A Delsarte–Yudin test of the axes through a Reed–Solomon code of length 12 and dimension 3 over GF(11) as a ground state of 1/r² on ℝP¹¹⁹

N = 1331 undirected axes in ℝ¹²⁰ act as classical particles. Two at an angle θ have the distance r = sin θ. The energy E sums 1/r² over all 885115 pairs, and E₀ is its minimum. The candidate is the axes through the values of all polynomials of degree below 3 over GF(11) at 11 fixed points, followed by the coefficient of degree 2, with each symbol replaced by a vertex of a regular simplex in ℝ¹⁰ centred at 0 and the whole vector normalized.

Bounds are rounded outwards (lower ones down, upper ones up). Unlike other decimals, differences from a bound (also as percentages) use its printed value.

Words that differ in w places have the inner product 1 − (11/120)w. Any 3 symbols determine a word, so inclusion–exclusion counts its partners as 660 at w = 10, 120 at w = 11, 550 at w = 12. For axes these inner products are squared.

With t = cos²θ, a pair has f(t) = 1/(1 − t). The zonal polynomials of ℝP¹¹⁹ are P₁ = (120t − 1)/119, P₂ = (15128t² − 732t + 3)/14399, P₃ = (666624t³ − 78120t² + 1860t − 5)/590359, P₄ = (2635776t⁴ − 559104t³ + 32256t² − 504t + 1)/2108425, P₅ = (2668576768t⁵ − 882984960t⁴ + 92252160t³ − 3494400t² + 40320t − 63)/1874389825, … Decimals are calculated from unrounded values, and then rounded.
t | partners n | f | P₁ | P₂ | P₃ | P₄ | P₅
1/14400 | 120 | 14400/14399 | −1/120 | 5309/25920000 | −8.2513×10⁻⁶ | 4.5776×10⁻⁷ | −3.2126×10⁻⁸
1/144 | 660 | 144/143 | −1/714 | −29/308448 | 281/37939104 | −5.3384×10⁻⁷ | 4.1275×10⁻⁸
1/100 | 550 | 100/99 | 1/595 | −29/148750 | 1.0933×10⁻⁵ | −6.3893×10⁻⁷ | 3.9719×10⁻⁸
So E/N = ½ Σ n f = 670.089637. The candidate's structure factors S_k = 1 + Σ n P_k are S₁ = 0, S₂ = 0.85530, S₃ = 1.0099, S₄ = 0.99935, S₅ = 1.0000, so it's a 1-design. Any configuration's S_k are sums of squares, and for h = Σ c_k P_k,
2E/N = 1331c₀ − h(1) + Σ n (f − h) + Σ_(k≥1) c_k S_k.
A bound needs h ≤ f and c₁, c₂, … ≥ 0.

Interpolating f at its own 1/14400, 1/14400, 1/144, 1/144, 1/100, 1/100 gives Newton coefficients 14400/14399, 1.0001389, 1.00713288, 1.01417577, 1.02441997, 1.03476765, and h = 1.00854701 + 1.04273355 P₁ + 1.07677104 P₂ + 1.10600688 P₃ + 1.07345484 P₄ + 0.726813622 P₅. It proves E₀/N ≥ 668.170, and misses the candidate by (c₂S₂ + c₃S₃ + c₄S₄ + c₅S₅)/2 ≈ 1.92.

With S₁ = 0 the 1330 partners have the mean t = 173/22800, so Jensen's inequality suggests a tangent nearby. At t = 1/132, f = 132/131 and f′ = 17424/17161, so the tangent is h = 86526/85805 + (86394/85805) P₁. The slack f − h = (17424/17161)(t − 1/132)²/(1 − t) is nonnegative on [0, 1). Hence E₀/N ≥ (1331c₀ − h(1))/2 = (1331 × 86526/85805 − 264/131)/2, and
670.08441 ≤ E₀/N ≤ 670.08964.

These bounds differ by 0.00523, which is 0.88% of the 0.594 saved over random positions. Of the slack, 65.7% comes from t = 1/14400, 2.6% from t = 1/144 and 31.7% from t = 1/100.